A band-filling lower bound for the Kondo lattice model on the tetragonal lattice at n = 3/4

Spin-½ electrons move on an infinite three-dimensional lattice. Each site i also has a localized spin ½, labelled i′. The bond vectors, in the lattice basis, are of two types:
  α (in the layers): (1,0,0), (0,1,0), with t = 1
  β (between layers): (0,0,1), with t = 0.8
Each site has six bonds.

  H = −Σ_bonds t T_ij + Σ_sites J_K S_i·S_i′,

with T_ij = Σ_σ (c†_iσ c_jσ + h.c.), n_i = n_i↑ + n_i↓ and S_i the spin at i. Here J_K = 1. There are n = 3/4 electrons per site, and e is the ground-state energy per site. How well does Pauli's principle for composite fermions bound e?

Bounds are rounded outwards (lower ones down, upper ones up). Gaps and percentages come from the printed numbers.

All sites are equivalent, so a ground state averaged over lattice symmetries and spin rotations has ⟨n_iσ⟩ = 3/8. Let F_i = (S_i′·σ)c_i, with σ the Pauli matrices, and y = S_i·S_i′. Summed over spin, c†F = 2y and F†F = (3/4)n_i − 2y. The mean anticommutators are 1 for c and 3/4 − 2⟨y⟩ for F, with no cross term, and ⟨y⟩ ≥ −9/16 makes the latter at most 15/8. For any μ and λ, H − (μ − 3λ/4)N is a quadratic form in (c, F), and each level ε of the hopping matrix gives it the block [[ε − μ, 0.25 + λ/2], [0.25 + λ/2, λ]]. Since 0 ≤ A†A ≤ {A, A†} for any sum A of these operators, the matching block of occupations lies between 0 and diag(1, 15/8). Its least energy f is the sum of the negative eigenvalues of that diagonal matrix times the form's block. They solve E² − τE + D = 0, with τ the product's trace and D its determinant. With both spins,
  e ≥ 0.75μ − 0.5625λ + 2 avg f(ε),
where avg is the mean over the levels.

The band is ε = −2 cos k₁ − 2 cos k₂ − 1.6 cos k₃. Let w sum the products of t over the walks of j steps from the origin to each site. By j:
    1: 1 on (−1,0,0), (0,−1,0), (0,1,0), (1,0,0); 0.8 on (0,0,−1), (0,0,1). Σw² = 5.28.
    2: 5.28 on (0,0,0); 2 on (−1,−1,0), (−1,1,0), (1,−1,0), (1,1,0); 1.6 on (−1,0,−1), (−1,0,1), (0,−1,−1), (0,−1,1), (0,1,−1), (0,1,1), (1,0,−1), (1,0,1); 1 on (−2,0,0), (0,−2,0), (0,2,0), (2,0,0); 0.64 on (0,0,−2), (0,0,2). Σw² = 69.1776.
    3: 12.84 on 4 sites; 11.136 on (0,0,−1), (0,0,1); 4.8 on 8 sites; 3 on 8 sites; 2.4 on 8 sites; 1.92 on 8 sites; 1 on 4 sites; 0.512 on (0,0,−3), (0,0,3). Σw² ≈ 1243.9.
    4: 69.1776 on (0,0,0); 39.36 on 4 sites; 34.944 on 8 sites; 23.68 on 4 sites; 16.9984 on (0,0,−2), (0,0,2); 9.6 on 16 sites; 7.68 on 8 sites; 6 on 4 sites; 4 on 8 sites; 3.84 on 8 sites; 3.2 on 8 sites; 2.048 on 8 sites; 1 on 4 sites; 0.4096 on (0,0,−4), (0,0,4). Σw² ≈ 26028.
The moment M_j = avg ε^j is (−1)^j w at the start, and M_2j = Σw². So M_2 = 5.28, M_4 = 69.1776, M_6 ≈ 1243.9 and M_8 ≈ 26028, and odd ones vanish. Numbers marked ≈ are rounded from exact fractions, which the later steps use.

A site's |t| add up to 5.6, so x = ε/5.6 lies in [−1, 1], and any polynomial p(x) ≤ f there gives a bound. It suffices that p ≤ 0, p ≤ τ and p² − τp + D ≥ 0, which exact root isolation confirms. The mean of x^j is M_j/5.6^j, shown rounded where it is long.
  μ = −0.6, λ = 0: τ = ε + 0.6, D = −15/128, p = −3.172x² + 2.12x − 0.402, and −0.45 + 2(−0.402 − 3.172 × 33/196) gives e ≥ −2.3222.
  μ = −0.7, λ = 0: τ = ε + 0.7, D = −15/128, p = 1.837x⁴ + 0.638x³ − 4.034x² + 1.814x − 0.275, and −0.525 + 2(−0.275 − 4.034 × 33/196 + 1.837 × 0.070342) gives e ≥ −2.1750.
  μ = −0.8, λ = 0: τ = ε + 0.8, D = −15/128, p = −3.33x⁶ − 2.575x⁵ + 5.319x⁴ + 3.152x³ − 4.735x² + 1.337x − 0.177, and −0.6 + 2(−0.177 − 4.735 × 33/196 + 5.319 × 0.070342 − 3.33 × 0.040333) gives e ≥ −2.0688.
For the last, with each entry rounded from its exact value:
ε | τ | D | roots | f | p
−5.6 | −4.800 | −0.117 | −4.824, 0.024 | −4.824 | −4.837
−4.2 | −3.400 | −0.117 | −3.434, 0.034 | −3.434 | −3.472
−2.8 | −2.000 | −0.117 | −2.057, 0.057 | −2.057 | −2.062
−1.4 | −0.600 | −0.117 | −0.755, 0.155 | −0.755 | −0.834
0 | 0.800 | −0.117 | −0.126, 0.926 | −0.126 | −0.177
1.4 | 2.200 | −0.117 | −0.052, 2.252 | −0.052 | −0.072
2.8 | 3.600 | −0.117 | −0.032, 3.632 | −0.032 | −0.098
4.2 | 5.000 | −0.117 | −0.023, 5.023 | −0.023 | −0.029
5.6 | 6.400 | −0.117 | −0.018, 6.418 | −0.018 | −1.009

Upper bounds come from trial states. Uncorrelated sites, filled at random so as to minimize just the on-site terms, have energy −0.5625. A Fermi sea among frozen local spins (hardly any net spin) gives e ≤ −1.7879. Separate rods holding 1/2 of the bonds, in matrix-product states of bond dimension 50, give e ≤ −1.4129. A gap is the distance from a lower bound to −1.7879, relative to the energy −0.5625 + 1.7879 = 1.2254 gained over the uncorrelated sites.

Higher degrees use longer walks:
highest degree allowed | μ | λ | lower bound | gap | seconds
2 | −0.6 | 0 | −2.3222 | 44% | 0.3
4 | −0.7 | 0 | −2.1750 | 32% | 0.3
6 | −0.8 | 0 | −2.0688 | 23% | 0.3
8 | −0.99 | 0.04 | −1.9905 | 17% | 0.3
12 | −0.91 | 0.05 | −1.9588 | 14% | 0.4
16 | −0.89 | 0.03 | −1.9503 | 13% | 0.5
24 | −0.88 | 0.04 | −1.9448 | 13% | 0.8

Bounding the two parts of H separately gives −1.7979 for the free band (at degree 24) and −0.5625 for the on-site term, or −2.3604 together, a gap of 47%. The table's last row closes 73% of that. With λ = 0, which leaves out the identity for F†F, degree 24 gives −1.9704 in place of −1.9448.

Anderson's bound instead spreads one cell of H − μN over equivalent terms of an operator h on the sites 000 001 010 100, numbered from 1, and takes its lowest level over all particle numbers. Sites are named by position, so 100 is the site at (1,0,0). The best weights, at μ = −0.87, round to
  h = −2(T_13 + T_14)/2 − 0.8 T_12 + S_1·S_1′ + 0.87 n_1.
With 0, 1, 2, … electrons the lowest levels are about 0.00, −1.57, −2.524, −2.524, −2.524, −2.524, −2.524, −0.89, 1.74. The proved minimum gives e ≥ −2.5245 − 0.87 × 0.75 = −3.1770.
Below, n varies, and new upper bounds are from mean-field states.
n | separate parts | degree 24 | cluster | upper bound
1/4 | −1.1377 | −0.9992 | −1.5043 | −0.9451
1/2 | −1.8653 | −1.5907 | −2.8145 | −1.4844
3/4 | −2.3604 | −1.9448 | −3.1770 | −1.7879
1 | −2.6501 | −2.0900 | −3.2835 | −1.9136
The cluster never beats the degree-24 bound here.

Result: −1.9448 ≤ e ≤ −1.7879, a gap of 13%. The lower bound comes from band filling at degree 24, by a separate certificate that is not shown.